Two-sided Dirac bounds for an inner electron in a screened Ca atom

In the continuum in three dimensions (ħ = c = 1, unit mass), the radial Dirac equations are G′ + κG/r = (1 + E − V)F and F′ − κF/r = (1 − E + V)G, with V = −0.146e^(−0.022r)/r. This is a rounded one-electron model for Z = 20, with mc² taken as 511 keV. The less singular solution is taken at r = 0. Bound the lowest level above −1 for κ = −1 (1s1/2), κ = −2 (2p3/2) and κ = 1 (2p1/2). Errors are relative to the binding energy 1 − E.

Bounds are rounded outwards (lower ones down, upper ones up). Errors come from the printed numbers.

Eliminating F shows that Q = ∫[(G′ + κG/r)²/(1 + E − V) + (1 − E + V)G²] dr vanishes on an eigenfunction. Its denominator is positive for E > −1, as V ≤ 0. Completing the square with any guess y(r) for −F/G gives Q ≥ ∫(1 + y²)(L − E)G² dr, where L = V + (1 − y² + y′ − 2κy/r)/(1 + y²). So E ≥ inf L. Since Q falls as E rises, any G with Q < 0 at a trial energy under 1 puts a level below it (Talman's minimax). Averages are taken in G². From a simple start, and with coefficients from convex optimization, each step adds the term that does best and can be rounded and proved in interval arithmetic, with near ties going to the shorter formula. A few of the others, picked by rank, are compared with it, using unrounded and uncertified optima. The tables give L at a few radii, the lower bound's error, and the time to round and prove it. Errors are measured from the middle of a validated node count's interval.

Take κ = −1 (1s1/2). As V ≥ −0.146/r, E ≥ √(1 − 0.146²) ≥ 0.98928 (37%).
1. With y = 0.0734, L = V + (0.99461244 + 0.1468/r)/1.00538756 ≥ 0.98928, tightest at r = ∞.
2. Adding r/(50 + r) removes 97% of the error. That gain would be 99% as large with e^(−0.02r) and 25% with r/√(1 + r²). With y = 0.074 − 0.0111r/(50 + r), y′ + 2y/r = 0.148/r − 0.0222(75 + r)/(50 + r)² and L ≥ 0.992094, tightest at r ≈ 6.2.
3. Adding e^(−0.05r) removes 99% of the error. That gain would be 97% as large with r e^(−0.02r) and 26% with 1/(2 + r). With y = 0.0774 − 0.01576r/(50 + r) − 0.003995e^(−0.05r), y′ + 2y/r = 0.1548/r − 0.03152(75 + r)/(50 + r)² + 0.00019975(r − 40)e^(−0.05r)/r and L ≥ 0.99216578, tightest at r ≈ 4.4 and 16.
A node count gives 0.992166347 < E < 0.992166348.
step | L(1) | L(4.6) | L(9.2) | L(16) | L(30) | error | time
1 | 0.99247 | 0.99234 | 0.99219 | 0.99199 | 0.99163 | 37% | 20 ms
2 | 0.992902 | 0.992109 | 0.992118 | 0.992206 | 0.992324 | 0.92% | 80 ms
3 | 0.9921774 | 0.99216583 | 0.99216612 | 0.99216579 | 0.99217084 | 0.0072% | 0.2 s
G = r e^(−0.15r) has ⟨V⟩ = −1971/103684 ≈ −0.01900968 and ⟨0.15²/(1.992179 − V)⟩ ≈ 0.01118859, whose sum is below −0.007821, so E ≤ 0.992179 (0.16%). G = r^0.98 e^(−0.143r) has ⟨V⟩ ≈ −0.0184238690 and ⟨(0.02/r + 0.143)²/(1.99216702 − V)⟩ ≈ 0.0105908832, whose sum is below −0.00783298, so E ≤ 0.99216702 (0.0086%). The Schrödinger equation gives about 0.9922215, rest mass included, which these bounds exclude even without the node count.

Take κ = −2 (2p3/2). As V ≥ −0.146/r, E ≥ √(1 − (0.146/2)²) ≥ 0.99733 (499%).
1. With y = −0.0025 + 7.81/(200 + r), y′ + 4y/r = −0.01/r + 7.81(800 + 3r)/(r(200 + r)²) and L ≥ 0.9995486, tightest at r ≈ 40.
2. Adding e^(−0.005r) removes 87% of the error. That gain would be 99% as large with r/√(2500 + r²). With y = −0.0044 + 12.5/(200 + r) − 0.021479e^(−0.005r), y′ + 4y/r = −0.0176/r + 12.5(800 + 3r)/(r(200 + r)²) + 0.000107395(r − 800)e^(−0.005r)/r and L ≥ 0.99955366, tightest at r ≈ 21 and 59.
3. Adding r e^(−0.02r) removes 96% of the error. That gain would be 77% as large with r/(40000 + r²). With y = −0.01104 + 20.167/(200 + r) − 0.0532462e^(−0.005r) + 0.000039372r e^(−0.02r), y′ + 4y/r = −0.04416/r + 20.167(800 + 3r)/(r(200 + r)²) + 0.000266231(r − 800)e^(−0.005r)/r + 0.00000078744(250 − r)e^(−0.02r) and L ≥ 0.999554382, tightest at r ≈ 27 and 71.
A node count gives 0.9995544089 < E < 0.9995544090.
step | L(10) | L(23) | L(40) | L(65) | L(100) | error | time
1 | 0.9995619 | 0.9995529 | 0.9995487 | 0.9995560 | 0.9995853 | 1.3% | 0.1 s
2 | 0.99955819 | 0.99955371 | 0.99955401 | 0.99955377 | 0.99955914 | 0.17% | 0.2 s
3 | 0.999554437 | 0.999554385 | 0.999554391 | 0.999554385 | 0.999554553 | 0.0060% | 0.6 s
G = r² e^(−0.061r) has ⟨V⟩ ≈ −0.00229426 and ⟨0.061²/(1.999565 − V)⟩ ≈ 0.00185877, whose sum is below −0.000435, so E ≤ 0.999565 (2.4%). G = r^1.81 e^(−0.0545r) has ⟨V⟩ ≈ −0.002259605 and ⟨(0.19/r + 0.0545)²/(1.999558 − V)⟩ ≈ 0.001817594, whose sum is below −0.000442, so E ≤ 0.999558 (0.81%).

Take κ = 1 (2p1/2).
1. With y = −0.36 + 0.365r/√(100 + r²), y′ − 2y/r = 0.72/r − 0.73(50 + r²)/(100 + r²)^(3/2) and L ≥ 0.999165, tightest at r ≈ 6.1 and 32.
2. Adding r/√(2500 + r²) removes 65% of the error. That gain would be 98% as large with e^(−0.05r). With y = −0.32 + 0.3032r/√(100 + r²) + 0.033r/√(2500 + r²), y′ − 2y/r = 0.64/r − 0.6064(50 + r²)/(100 + r²)^(3/2) − 0.066(1250 + r²)/(2500 + r²)^(3/2) and L ≥ 0.999411, tightest at r ≈ 7.5, 29 and 250.
3. Adding e^(−0.5r) removes 53% of the error. That gain would be 74% as large with r/√(4 + r²). With y = −0.344 + 0.326r/√(100 + r²) + 0.0331r/√(2500 + r²) − 0.57e^(−0.5r), y′ − 2y/r = 0.688/r − 0.652(50 + r²)/(100 + r²)^(3/2) − 0.0662(1250 + r²)/(2500 + r²)^(3/2) + 0.285(4 + r)e^(−0.5r)/r and L ≥ 0.999483, tightest at r ≈ 28 and 270.
A node count gives 0.99954592 < E < 0.99954593.
step | L(10) | L(22) | L(39) | L(64) | L(100) | error | time
1 | 1.000671 | 0.999477 | 0.999219 | 0.999556 | 0.999790 | 84% | 0.1 s
2 | 0.999685 | 0.999467 | 0.999437 | 0.999471 | 0.999452 | 30% | 0.3 s
3 | 0.999811 | 0.999512 | 0.999516 | 0.999551 | 0.999530 | 14% | 0.4 s
G = r² e^(−0.061r) has ⟨V⟩ ≈ −0.00229426 and ⟨(3/r − 0.061)²/(1.999557 − V)⟩ ≈ 0.00185113, whose sum is below −0.000443, so E ≤ 0.999557 (2.4%). G = r^1.79 e^(−0.0544r) has ⟨V⟩ ≈ −0.002294956 and ⟨(2.79/r − 0.0544)²/(1.9995492 − V)⟩ ≈ 0.001844136, whose sum is below −0.0004508, so E ≤ 0.9995492 (0.72%).

Without the node counts, the best bounds above put E(−2) − E(−1) between 3.7749 and 3.7775 keV, and E(1) − E(−2) between −0.039 and −0.002 keV, which fixes the sign of this spin–orbit splitting.